Temple's bound by hand for the lowest Pᵉ level of (K⁻, μ⁻, ⁹Be)

Particle 1 is a kaon of mass 4.672, 2 is a muon of mass 1, and 3 is a ⁹Be nucleus of mass 79.43, idealized as nonrelativistic point charges in continuous space. With ħ, e and the muon's mass set to 1,
H = p₁²/9.344 + p₂²/2 + p₃²/158.86 − 4/r₁ − 4/r₂ + 1/r₁₂,
where r₁ and r₂ are measured from particle 3 and p₃ = −p₁ − p₂.
The Pᵉ sector has L = 1 and even parity. It has no s orbitals, so its continuum starts at E∞ = −8.82492592…, the 2p energy of (K⁻, ⁹Be), whose reduced mass is about 4.412. Enclose its lowest level E₁ with a single exponential, relative to the binding energy B = E∞ − E₁.

Bounds are rounded outwards (lower ones down, upper ones up). Gaps and the final percentages come from the printed numbers.

Removing the recoil. Particle 3's kinetic energy and a share of particle 1's attraction form a hydrogenic problem, with no s wave in this sector, so p₃²/158.86 − 0.222/r₁ ≥ −79.43 × 0.222²/8. That leaves an atom with a fixed centre:
H ≥ H′ = p₁²/9.344 + p₂²/2 − 3.778/r₁ − 4/r₂ + 1/r₁₂ − 0.489328…

The next level. Removing the positive term 1/r₁₂ lowers the first levels to −10.8249… (2p2p), −9.7138… (2p3p) and −9.3249… (2p4p). On 2p2p and 2p3p, r₁₂ has the matrix D ≈ [1.2874, −0.43347; −0.43347, 3.1418], and by Cauchy–Schwarz 1/r₁₂ is at least the operator that is D⁻¹ on them and 0 elsewhere (Bazley's projection). Adding D⁻¹ to their energies gives [−10.0103, 0.1124; 0.1124, −9.3800], with eigenvalues −10.0297 and −9.3606. 2p4p and the higher states stay put, so, rounding down, E₂ ≥ −9.361. With no level in between, (H − E₁)(H + 9.361) ≥ 0, which is Temple's E₁ ≥ ⟨H⟩ − σ²/(−9.361 − ⟨H⟩) for a state with ⟨H⟩ < −9.361 and variance σ².

An uncorrelated function. Take φ = A exp(−8.82r₁ − 1.5r₂), with wⱼ = xⱼ + iyⱼ, A = w₁z₂ − z₁w₂ and θᵢ the angle at particle i:
Hφ/φ ≈ −9.954240 − 0.00223273/r₁ − 0.962231/r₂ + 1/r₁₂ − 0.166562 cos θ₃.
Here ⟨1/r₁⟩ = 4.41, ⟨1/r₂⟩ = 0.75, ⟨1/r₁₂⟩ ≈ 0.730505 and ⟨cos θ₃⟩ = 0, so ⟨H⟩ ≈ −9.954240 − 0.009846 − 0.721673 + 0.730505 = −9.955254, which rounds up to −9.9552. Also ⟨1/r₁₂²⟩ ≈ 0.698638, ⟨1/r₁²⟩ = 25.9308, ⟨1/(r₁r₁₂)⟩ ≈ 3.24885, ⟨1/r₂²⟩ = 0.75, ⟨1/(r₂r₁₂)⟩ ≈ 0.708548, ⟨cos² θ₃⟩ = 0.2 and ⟨cos θ₃/r₁₂⟩ ≈ 0.0364330. The covariances of 1/r₁, 1/r₂, 1/r₁₂ and cos θ₃ are
[6.483, 0, 0.02732, 0; 0, 0.1875, 0.1607, 0; 0.02732, 0.1607, 0.1650, 0.03643; 0, 0, 0.03643, 0.2000].
Weighted by the coefficients in Hφ/φ, the diagonal gives 0.00003 + 0.17360 + 0.16500 + 0.00555 and the cross terms −0.32152, so σ² ≈ 0.0227. Subtracting 0.0227/0.5942 gives −9.9935 ≤ E₁ ≤ −9.9552.

A correlated function. Take φ = A exp(−8.82r₁ − 1.6r₂ + 0.05r₁₂):
Hφ/φ ≈ −10.11271 − 0.0022327/r₁ − 0.75971/r₂ + 0.87860/r₁₂ + 0.094392 cos θ₁ + 0.08 cos θ₂ − 0.17767 cos θ₃.
Here ⟨1/r₁⟩ ≈ 4.4056, ⟨1/r₂⟩ ≈ 0.77569, ⟨1/r₁₂⟩ ≈ 0.75290, ⟨cos θ₁⟩ ≈ 0.17640, ⟨cos θ₂⟩ ≈ 0.97238 and ⟨cos θ₃⟩ ≈ −0.0055124, so ⟨H⟩ ≈ −10.11271 − 0.00984 − 0.58930 + 0.66150 + 0.01665 + 0.07779 + 0.00098 = −9.95493, which rounds up to −9.9549. The covariances of 1/r₁, 1/r₂, 1/r₁₂, cos θ₁, cos θ₂ and cos θ₃ are
[6.4748, −9.6438e-4, 0.030860, −0.15056, 0.038575, 0.0047050; −9.6438e-4, 0.20108, 0.17012, 0.038575, −0.015465, 8.7667e-5; 0.030860, 0.17012, 0.17417, −0.0025142, −0.013860, 0.038575; −0.15056, 0.038575, −0.0025142, 0.19483, −0.0031428, −0.18820; 0.038575, −0.015465, −0.013860, −0.0031428, 0.0030543, −0.0035067; 0.0047050, 8.7667e-5, 0.038575, −0.18820, −0.0035067, 0.19984].
Weighted by the coefficients in Hφ/φ, the diagonal gives 0.00003 + 0.11606 + 0.13445 + 0.00174 + 0.00002 + 0.00631 and the cross terms −0.23885, so σ² ≈ 0.01976. Subtracting 0.01976/0.5939 gives −9.9882 ≤ E₁ ≤ −9.9549.

For scale, a separate calculation with 111 Hylleraas terms gives −9.9566112 ≤ E₁ ≤ −9.9566096, whose upper end gives B ≈ 1.13. These are several choices of exp(−αr₁ − βr₂ + γr₁₂), some tuned on a coarse grid:
choice | α, β, γ | E₁ ≤ | σ² | E₁ ≥ | gap/B
hydrogenic | 8.8249…, 1.9751…, 0 | −9.8544 | 0.2508 | −10.363 | 0.45
tuned for ⟨H⟩ at γ = 0 | 8.82, 1.5, 0 | −9.9552 | 0.0227 | −9.9935 | 0.034
tuned for Temple at γ = 0 | 8.82, 1.5, 0 | −9.9552 | 0.0227 | −9.9935 | 0.034
tuned for ⟨H⟩ | 8.82, 1.5, 0 | −9.9552 | 0.0227 | −9.9935 | 0.034
tuned for Temple | 8.82, 1.6, 0.05 | −9.9549 | 0.01976 | −9.9882 | 0.029
exact cusps | 8.8249…, 1.9751…, 0.4118… | −9.9333 | 0.188 | −10.262 | 0.29

One more term, ψ = (1 + t f) A exp(−8.82r₁ − 1.6r₂ + 0.05r₁₂), with t chosen for the lower bound:
f | t | E₁ ≤ | σ² | E₁ ≥ | gap/B
r₁₂² | −0.011 | −9.9531 | 0.0192 | −9.9856 | 0.029
r₁r₂ cos θ₃ | 0.035 | −9.9553 | 0.0160 | −9.9823 | 0.024
r₂² | 0.044 | −9.95056 | 0.0201 | −9.9847 | 0.030
The table leaves out f = r₁₂, (r₁ − r₂)², r₁r₂, r₁, r₂ and (r₁₂ − r₂), each of which removes under 3% of the lower bound's error. For f = r₁r₂ cos θ₃, in Lehmann's form, E₁ ≥ −9.361 + ‖(H + 9.361)ψ‖²/⟨ψ|H + 9.361|ψ⟩ ≈ −9.361 − (0.3725 − 0.1879t + 2.650t²)/(0.5939 + 0.02181t − 0.3661t²), which at t = 0.035 is at least −9.9823.

Measured from −9.9566096, that function's upper bound is 0.12% of B higher and its lower bound 2.3% lower, against 77% without repulsion. Bazley's small matrix itself gives E₁ ≥ −10.030, which is 6.5% lower.